Bounds on the charge gap of a C₉H₉ radical with one square in the Pariser–Parr–Pople model

The molecule is C₉H₉, with the SMILES [CH2]C=C1C=C(C=C)C1=C. Its nine carbons, numbered in that order, have one π orbital each, and the nine bonds are 1–2–…–7, 8–9, 3–8 and 5–8. The Hamiltonian is H = −t Σ hᵢⱼ + U Σ nᵢ↑nᵢ↓ + Σ Vᵢⱼ(nᵢ − 1)(nⱼ − 1), where hᵢⱼ = Σσ (c†ᵢσ cⱼσ + h.c.) hops along a bond. Here t = 2.4 eV and U = 11.26 eV. The geometry is idealized as flat, with bonds of 1.4 Å, regular rings, radial bonds from the rings and 120° angles in the chains; 1–2–3–8 and 8–5–6–7 are trans. The last sum has each pair of atoms once. At r Å apart, Vᵢⱼ is Ohno's form U/√(1 + (Ur/14.4)²) rounded to 0.01 eV, which at the shortest distances gives 7.59 eV at 1.40 Å, 6.11 eV at 1.98 Å and 5.25 eV at 2.425 Å.

E(N) is the lowest energy of this finite lattice model with N π electrons and any spin. We bound Δ = E(10) + E(8) − 2E(9), the model's ionization energy less its electron affinity.

Bounds are rounded outwards (lower ones down, upper ones up). Differences and percentages come from the printed numbers.

The Hückel levels are ±5.703, ±3.394, ±2.400, ±1.428 and 0 eV, so nine free electrons leave an open shell, with one in the orbital at 0 eV. Atom by atom, the frontier orbital is (0.50, 0, −0.50, 0, 0.50, 0, −0.50, 0, 0) at 0 eV. The interaction alone is least for occupations such as 111111110, 111111111 and 211111111, with 8, 9 and 10 electrons. The graph is bipartite, so particle–hole symmetry gives E(10) = E(8) + 11.26 eV.

energy | N = 8 | N = 9 | N = 10 | second difference
free electrons | −25.850 | −25.850 | −25.850 | 0.000
least interaction energy | 0 | 0 | 11.26 | 11.26
best determinant found (upper bounds) | −19.445 | −17.059 | −8.185 | 6.488
Lanczos vector (upper bounds) | −20.690 | −18.275 | −9.430 | 6.430

The Lanczos vectors have spins 0, 1/2 and 0. To prove Δ > 0, lower bounds on E(8) and E(10) must add up to more than 2×(−18.275) = −36.550 eV. For each N we minimize ⟨H⟩ over moments for which ⟨A†B⟩ is a positive semidefinite matrix and ⟨A†(Σnᵢ − N)⟩ = 0, averaging over the symmetry (1↔7, 2↔6, 3↔5), and verify the dual solution in interval arithmetic. For N = 9 every multiplet has a member with total Sᶻ = ½, so that is fixed too. Rung 0 draws A and B from 1, cᵢσ, nᵢ, nᵢ↑nᵢ↓, cᵢ↑cᵢ↓ and the spins Sᵢ, and each later rung adds a family, all together with adjoints, spin-rotated images and i ↔ j.

rung | added | most moments | seconds | E(8) ≥ | E(9) ≥ | E(10) ≥ | Δ ≥ | Δ ≤
0 | – | 177 | 0.4 | −27.266 | −25.851 | −16.006 | −6.722 | 21.582
1 | nᵢ↓cᵢ↑ on the 9 atoms | 237 | 0.4 | −24.297 | −21.422 | −13.037 | −0.784 | 12.724
2 | c†c and cc on all 36 pairs (the D, Q and G conditions) | 1473 | 19 | −21.018 | −18.461 | −9.758 | 5.774 | 6.802
3 | Sᶻᵢcⱼ↑ + S⁻ᵢcⱼ↓ on the 9 bonds | 1606 | 20 | −21.015 | −18.456 | −9.755 | 5.780 | 6.792
4 | nᵢcⱼ↑ on the 9 bonds | 1847 | 26 | −20.974 | −18.438 | −9.714 | 5.862 | 6.756
5 | c†ⱼ↓cᵢ↑cᵢ↓ on the 9 bonds | 2181 | 34 | −20.930 | −18.420 | −9.670 | 5.950 | 6.720

Rung 2 is the first to prove Δ > 0. By the last, nine electrons are favoured over both 8 and 10 for every chemical potential between −18.275 + 20.930 = 2.655 and −9.670 + 18.275 = 8.605 eV. The last brackets on the three energies are 0.240, 0.145 and 0.240 eV wide, which makes that on Δ 0.770 eV wide, or 12% of the trial states' |Δ|.

Rung 5 gives these bounds when it is told less about the sector.

rung 5 with | E(8) ≥ | E(9) ≥ | E(10) ≥ | Δ ≥ | Δ ≤
no condition on Sᶻ | −20.930 | −18.502 | −9.670 | 5.950 | 6.884
only ⟨Σnᵢ⟩ = N | −20.931 | −18.502 | −9.671 | 5.948 | 6.884

These are some of the last rung's uncertified moments, with the symmetry-averaged trial states' in brackets.

moment | N = 8 | N = 9 | N = 10
⟨n₁⟩ | 0.752 (0.743) | 1.000 (1.000) | 1.248 (1.257)
⟨n₂⟩ | 1.006 (1.024) | 1.000 (1.000) | 0.994 (0.976)
⟨n₃⟩ | 0.762 (0.728) | 1.000 (1.000) | 1.238 (1.272)
⟨n₄⟩ | 1.032 (1.061) | 1.000 (1.000) | 0.968 (0.939)
⟨n₈⟩ | 1.102 (1.120) | 1.000 (1.000) | 0.898 (0.880)
⟨n₉⟩ | 0.827 (0.828) | 1.000 (1.000) | 1.173 (1.172)
Σ⟨nᵢ↑nᵢ↓⟩ | 1.256 (1.357) | 1.476 (1.517) | 2.256 (2.357)

For the plain Hubbard model on the same graph, in units of t, rung 5 gives:

model | E(8) | E(9) | E(10) | Δ ≥ | trial Δ | Δ ≤
Hubbard, U = 1t | [−9.154, −9.143] | [−8.786, −8.775] | [−8.154, −8.143] | 0.242 | 0.264 | 0.286
Hubbard, U = 2t | [−7.915, −7.860] | [−7.210, −7.162] | [−5.915, −5.860] | 0.494 | 0.604 | 0.700
Hubbard, U = 4t | [−6.334, −6.113] | [−5.072, −4.950] | [−2.334, −2.113] | 1.232 | 1.674 | 1.918